Bounds on BeHe₂⁶⁺ (line, R = 1 bohr) carried over from other molecules

Two electrons move in the continuum around fixed nuclei: He(1), Be and He(2) lie on a line in that order, with spacing R, where R = 1. In atomic units Ĥ = h₁ + h₂ + 1/r₁₂, with h = −∇²/2 − 2/r_He(1) − 4/r_Be − 2/r_He(2). Energies omit the nuclear repulsion, 2·8/1 + 4/2 = 18. The point group is D∞h, of whose rotations about the z axis only multiples of 45° are used to sort the states. How well do certified results for other charges and sizes bound the energy E of its lowest singlet and triplet, with no new integral?

Bounds are rounded outwards (lower ones down, upper ones up), with L/κ and its weighted sum rounded down. Percentages come from the printed numbers.

Let another molecule have the certified lower bound L, and fit on some of these centres when enlarged κ times. Scaling gives κT − ΣZ/r + 1/r₁₂ ≥ L/κ with its charges Z, where T is the kinetic energy. Averaging over equivalent placings shares those charges out. From a library of solved molecules of comparable charge and size, a linear program picks some, with weights w that use no more repulsion than Ĥ has (Σw ≤ 1), and leave a share t = 1 − Σwκ ≥ 0 of T. If charges totalling z are still missing, they and tT are bounded like a hydrogenic atom, which costs z²/t for singlets and 5z²/(8t) for triplets. Then E is at least Σ wL/κ less that cost. Each row names a molecule, its charges and the centres that it is put on, and κ is the first two centres' distance here over that in the molecule (rounded up if irrational).

singlets of diatomics | L | κ | Z at He(1) | Z at Be | L/κ | w
Be₂⁶⁺ (4, 4) on He(1), Be | −23.854 | 1/1 = 1 | 2 | 4 | −23.854 | 1
weighted sum |  | 1 | 2 | 4 | −23.8540 | 1

No charge is missing, so E ≥ −23.8540.

singlets of up to three centres | L | κ | Z at He(1) | Z at Be | L/κ | w
LiHeH⁴⁺ (2, 3, 1) on He(1), Be, He(2) | −12.215 | 1/1.25 = 0.8 | 1.5 | 3 | −15.269 | 5/17
BeHeH⁵⁺ (2, 4, 1) on He(1), Be, He(2) | −19.725 | 1/1 = 1 | 1.5 | 4 | −19.725 | 1/17
BHe₂⁷⁺ (2, 5, 2) on He(1), Be, He(2) | −32.081 | 1/0.8 = 1.25 | 2 | 5 | −25.665 | 8/17
Li₃⁷⁺ (3, 3, 3) on He(1), Be, He(2) | −15.872 | 1/1.5 = 2/3 | 3 | 3 | −23.808 | 3/17
weighted sum |  | 1 | 2 | 4 | −21.9303 | 1

No charge is missing, so E ≥ −21.9303. From above, the library's best singlet trial function for this shape, that of BHe₂⁷⁺ (2, 5, 2) on He(1), Be, He(2), with κ = 1.25, has T ≤ 21.991, 1/r₁₂ ≤ 2.803 and Σ1/r ≥ 2.538 at He(1)/He(2) and 9.343 at Be, so E ≤ 21.991/1.25² + (2.803 − 4·2.538 − 4·9.343)/1.25 ≤ −21.702.

triplets of diatomics | L | κ | Z at He(1) | Z at Be | L/κ | w
Be₂⁶⁺ (4, 4) on He(1), Be | −22.842 | 1/1 = 1 | 2 | 4 | −22.842 | 1
weighted sum |  | 1 | 2 | 4 | −22.8420 | 1

No charge is missing, so E ≥ −22.8420.

triplets of up to three centres | L | κ | Z at He(1) | Z at Be | L/κ | w
He₃⁴⁺ (2, 2, 2) on He(1), Be, He(2) | −7.153 | 1/2 = 0.5 | 2 | 2 | −14.306 | 1/3
BHe₂⁷⁺ (2, 5, 2) on He(1), Be, He(2) | −25.249 | 1/0.8 = 1.25 | 2 | 5 | −20.200 | 2/3
weighted sum |  | 1 | 2 | 4 | −18.2354 | 1

No charge is missing, so E ≥ −18.2354. From above, the library's best triplet trial function for this shape, that of BHe₂⁷⁺ (2, 5, 2) on He(1), Be, He(2), with κ = 1.25, has T ≤ 16.971, 1/r₁₂ ≤ 1.245 and Σ1/r ≥ 2.949 at He(1)/He(2) and 6.333 at Be, so E ≤ 16.971/1.25² + (1.245 − 4·2.949 − 4·6.333)/1.25 ≤ −17.844.

Solving this system directly shows the losses. In brackets is each bound's distance from the direct upper bound, relative to the ionization energy (the ion's ground energy, from a separate trial function, less this level's upper bound: −12.023 + 21.723 = 9.700 for ¹Σg⁺, −12.023 + 17.893 = 5.870 for ³Σu⁺):

spin | direct enclosure | direct, without electron repulsion | carried lower bounds | carried upper bound
singlet | [−21.7236812, −21.7236531] | −24.048 (24%) | −23.8540 (22%), −21.9303 (2.1%) | −21.702 (0.22%)
triplet | [−17.8936894, −17.8936629] | −18.915 (17%) | −22.8420 (84%), −18.2354 (5.8%) | −17.844 (0.85%)

The carried bounds alone put the triplet at least 3.4666 above the singlet.